Bounds on ground-state correlations in the spinless t–V model on the triangular necklace at n = 1/3

Spinless fermions move on an infinite one-dimensional lattice with sites A, B and C in each cell. Each cell's bonds, with the far end's cell offset in brackets, are of three types:
  α (in triangles): A–B, A–C, with t = 1, V = 4
  β (in triangles): B–C, with t = 1, V = 4
  γ (backbone): A–A(1), with t = 0.5, V = 2
Coordination numbers are 4 for A, and 2 for B and C.

  H = Σ_bonds [−t T_ij + V n_i n_j],

with T_ij = c†_i c_j + h.c. and n_i = c†_i c_i. There are n = 1/3 fermions per site, or 1 per cell, and e is the ground-state energy per site. What can be proved about ⟨n(A0) n(B0)⟩ and ⟨T(B0,C0)⟩ and about other local means, in any ground state averaged over the translations and point symmetries of H? Sites are named by position, so B1 is site B of cell 1.

Bounds and proved ranges are rounded outwards (lower ends down, upper ends up). Percentages and ratios come from the printed numbers.

The state's expectation values (moments) have the given density, and obey four more kinds of constraint. Minimizing and maximizing a mean over all symmetric moments that do so is a semidefinite program, whose dual certifies the range.

Positivity: ⟨O†O⟩ ≥ 0 for every O on one bond, and for all linear combinations of the following. Operators are taken from windows: those of radius 0 to 4, counted in bonds, around the sites A0 A1 hold 2, 8, 14, 20 and 26 sites. The largest supplies c_i. That of radius 3 supplies n_i; c†_i c_j; c_i c_j; ñ_i c_j. Here a pair i, j is a bond; ñ_i = n_i − ½. Adjoints are included. Positivity is also imposed for all O on the sites A0 B0 C0 A1 B1 C1. These involve 484 moments and give e ≥ −0.628667.

Energy: a ground state lies below every trial state. Uncorrelated sites, filled at random, have energy 14/27. A Hartree–Fock state with about equal densities on equivalent sites gives e ≤ −0.622613. A matrix-product state of bond dimension 16 gives e ≤ −0.628443. So the moments' energy is held below −0.628443.

Stationarity: ⟨[H, O]⟩ = 0 for every number-conserving O. A search among O of low degree gave 13 independent equations with no new moments. Examples follow.
O = c†_i c_j − h.c., with i = B0, j = A0, gives after merging equivalent terms
  −2⟨n(A0)⟩ + 2⟨n(B0)⟩ − ⟨T(A0,B0)⟩ + ⟨T(B0,C0)⟩ + ⟨T(B0,A1)⟩ − 4⟨n(A1) T(A0,B0)⟩ = 0.
From the best trial state's unrounded means these terms are about −0.474, 0.763, −0.589, 0.763, 0.024 and −0.487, which cancel to three decimals.
O = n_k c†_i c_j − h.c., with i = B0, j = A0, k = C0, gives after merging equivalent terms
  −2⟨n(A0) n(B0)⟩ + 2⟨n(B0) n(C0)⟩ + ⟨n(A0) T(B0,C0)⟩ − ⟨n(B0) T(A0,C0)⟩ + ⟨n(B0) T(C0,A1)⟩ − 4⟨n(B0) n(A1) T(A0,C0)⟩ = 0.
From the best trial state's unrounded means these terms are about −0.0019, 0.0000, 0.0019, 0.0000, 0.0000 and 0.0000, which cancel to four decimals.

Stability: the state is a ground state of H − μN for some chemical potential μ, so ⟨O†[H − μN, O]⟩ ≥ 0. This is imposed for linear combinations of one-site operators from the window of radius 3. Since μ is unknown, they have to conserve N. For Hermitian O it is the sum rule ⟨[O, [H, O]]⟩ ≥ 0:
  O = n(A0) gives 2⟨T(A0,B0)⟩ + ⟨T(A0,A1)⟩ ≥ 0.

The table has the proved ranges as constraints are added, and then as some are weakened again.
constraints | ⟨n(A0) n(B0)⟩ | ⟨T(B0,C0)⟩ | seconds
single bonds and energy | 0.0000 to 0.0433 | −0.0289 to 0.8900 | 0.1
positivity and energy | 0.0006 to 0.0015 | 0.7524 to 0.7727 | 3
+ stationarity | 0.0008 to 0.0012 | 0.7598 to 0.7653 | 3
+ stability | 0.0008 to 0.0012 | 0.7598 to 0.7653 | 3
all four, with the mean-field ceiling −0.622613 | 0.0006 to 0.0028 | 0.7439 to 0.7738 | 3
no energy ceiling | 0.0000 to 0.3334 | −0.1786 to 0.7809 | 2
no energy ceiling and no stability | 0.0000 to 0.3334 | −1.0000 to 0.7809 | 2
For ⟨T(B0,C0)⟩, stationarity narrows the range by 73%. With no ceiling it is 174 times as wide, and there stability cuts 46% of the range.

With all constraints, the proved ranges are these, beside uncertified values.
mean | bonds apart | proved range | best trial state | mean field
⟨n(B0)⟩ | 0 | 0.3799 to 0.3827 | 0.3816 | 0.3869
⟨n(A0)⟩ | 0 | 0.2347 to 0.2402 | 0.2369 | 0.2262
⟨T(B0,C0)⟩ | 1 | 0.7598 to 0.7653 | 0.7631 | 0.7738
⟨T(A0,A1)⟩ | 1 | 0.0530 to 0.0583 | 0.0551 | 0.0520
⟨T(A0,B0)⟩ | 1 | 0.5877 to 0.5902 | 0.5895 | 0.5884
⟨T(A0,B1)⟩ | 2 | 0.0228 to 0.0252 | 0.0242 | 0.0240
⟨T(A0,A2)⟩ | 2 | −0.0002 to 0.0072 | 0.0034 | 0.0032
⟨n(A0) n(B0)⟩ | 1 | 0.0008 to 0.0012 | 0.0010 | 0.0010
⟨n(A0) n(A1)⟩ | 1 | 0.0352 to 0.0399 | 0.0383 | 0.0505
⟨n(B0) n(C0)⟩ | 1 | 0.0000 to 0.0002 | 0.0000 | 0.0000
⟨n(A0) n(A2)⟩ | 2 | 0.055 to 0.066 | 0.058 | 0.051
⟨n(A0) n(B1)⟩ | 2 | 0.0969 to 0.1020 | 0.0988 | 0.0874

The ranges prove, for instance, ⟨n(B0)⟩ > ⟨n(A0)⟩, ⟨T(B0,C0)⟩ > ⟨T(A0,A1)⟩, ⟨T(B0,C0)⟩ > ⟨T(A0,B0)⟩ and ⟨T(A0,B0)⟩ > ⟨T(A0,A1)⟩. They exclude the mean-field value of 7 of these means. The energy itself is known to 0.020% of the 1.146962 gained over the uncorrelated sites: −0.628667 ≤ e ≤ −0.628443.